Weighted Anderson clusters for the spin-3/2 Heisenberg chain with biquadratic exchange

Each site n ∈ ℤ has a spin Sₙ of length 3/2 (ħ = 1), and

H = Σₙ [Sₙ·Sₙ₊₁ + 0.2 (Sₙ·Sₙ₊₁)²].

Bound the ground-state energy per site, e, by sharing each coupling among its copies in a finite cluster, equally and then optimally.

Gaps come from the printed, rounded bounds.

If the translates of K add up to H, then e is at least K's lowest level. All bounds are verified and rounded outwards. On S₁S₂, equal shares give

K = S₁·S₂ + (1/5) (S₁·S₂)².

The sectors of K begin at −0.9375 for total spin 0 (1 multiplet), −1.2375 for 1 (1), −0.6375 for 2 (1) and 3.2625 for 3 (1). So e ≥ −1.2375.

On S₁…S₄, equal shares give

K = (1/3) (S₁·S₂ + S₂·S₃ + S₃·S₄) + (1/15) [(S₁·S₂)² + (S₂·S₃)² + (S₃·S₄)²].

The lowest sectors of K begin at −1.084 for total spin 0 (4 multiplets), −1.088 for 1 (9), −1.030 for 2 (11) and −0.862 for 3 (10). So e ≥ −1.088.

The lowest multiplet has ⟨S₁·S₂⟩ = −2.92, ⟨S₂·S₃⟩ = −2.41 and ⟨S₃·S₄⟩ = −2.92; ⟨(S₁·S₂)²⟩ = 8.95, ⟨(S₂·S₃)²⟩ = 7.03 and ⟨(S₃·S₄)²⟩ = 8.95. To first order, moving part of a positive coupling to a copy with a higher mean raises the level, though the joint optimum need not follow this for every copy. Optimizing and rounding gives

K = 0.25 S₁·S₂ + 0.5 S₂·S₃ + 0.25 S₃·S₄ + 0.05 (S₁·S₂)² + 0.1 (S₂·S₃)² + 0.05 (S₃·S₄)².

For total spin 0, with S₁ + S₂ of length 0, 1, 2 or 3, the matrix is [[0, 9√3/16, 3√5/20, 0], [9√3/16, −27/200, 3√15/25, 3√21/100], [3√5/20, 3√15/25, −21/40, 3√35/400], [0, 3√21/100, 3√35/400, 111/100]]. The lowest sectors of K begin at −(3 + 6√193)/80 ≈ −1.0794 for total spin 0, −1.078 for 1, −1.045 for 2 and −0.876 for 3. So e ≥ −1.080.

Matrix-product states of bond dimension χ give e ≤ −1.039 (χ = 2), −1.057 (χ = 4), −1.0617 (χ = 8), −1.0636 (χ = 16) and −1.0639 (χ = 32 to 48). The table has each cluster's lower bound with equal shares, that level's total spin, and the bound with optimized shares. A gap is the distance to −1.0639 as a fraction of that bound's depth below the infinite-temperature energy of 0.9375.

cluster | states | equal shares | total spin | gap | optimized | gap | time
S₁S₂ | 16 | −1.2375 | 1 | 8.7% | −1.2375 | 8.7% | 0.01 s
S₁S₂S₃ | 64 | −1.0875 | ½ | 1.2% | −1.0875 | 1.2% | 0.01 s
S₁…S₄ | 256 | −1.088 | 1 | 1.2% | −1.080 | 0.80% | 0.05 s
S₁…S₅ | 1024 | −1.076 | 3/2 | 0.60% | −1.0728 | 0.44% | 0.2 s
S₁…S₆ | 4096 | −1.078 | 0 | 0.70% | −1.0726 | 0.43% | 1 s
S₁…S₇ | 16384 | −1.0724 | 3/2 | 0.42% | −1.0690 | 0.25% | 2 s

So −1.0690 ≤ e ≤ −1.0639. The lower bound comes from the row S₁…S₇, by a separate certificate that is not printed. On S₁…S₆ optimizing gains 0.0054. With the rest kept equal, reweighting Sₙ·Sₙ₊₁ alone recovers 52% of the unrounded gain; (Sₙ·Sₙ₊₁)² alone, 39% (separate gains need not add up).

On S₁…S₇, the rounded shares below, listed from left to right, prove e ≥ −1.0691. This cluster's −1.0690 in the table above uses the shares before rounding. At the optimum, some state of the lowest level gives all copies of a term one mean. The means are uncertified.

term | copies' means at equal shares | new shares | common mean at the optimum | trial state
Sₙ·Sₙ₊₁ | −2.92, −2.73, −2.79, −2.79, −2.73, −2.92 | 0.072, 0.176, 0.251, 0.253, 0.176, 0.072 | −2.808 | −2.777
(Sₙ·Sₙ₊₁)² | 9.10, 8.40, 8.64, 8.64, 8.40, 9.10 | 0.014, 0.035, 0.051, 0.051, 0.035, 0.014 | 8.695 | 8.565

Periodic rings have the uncertified energies per site −1.0719 for 6 sites (below [−1.0690, −1.0639]), −1.0487 for 7 (above) and −1.0684 for 8 (inside).

With coupling J on (Sₙ·Sₙ₊₁)², the cluster S₁…S₄ has these rounded best shares. The upper bounds use χ ≤ 16.

J | equal-share bound | shares of Sₙ·Sₙ₊₁ | (Sₙ·Sₙ₊₁)² | e ≥ | e ≤
0.1 | −2.051 | 0.25, 0.5, 0.25 | 0.025, 0.05, 0.025 | −2.030 | −1.935
0.3 | −0.543 | 0.34, 0.32, 0.34 | 0.1, 0.1, 0.1 | −0.534 | −0.499
0.4 | −0.261 | 0.25, 0.5, 0.25 | 0.1, 0.2, 0.1 | −0.236 | −0.149
0.6 | 0.129 | 0.25, 0.5, 0.25 | 0.15, 0.3, 0.15 | 0.207 | 0.405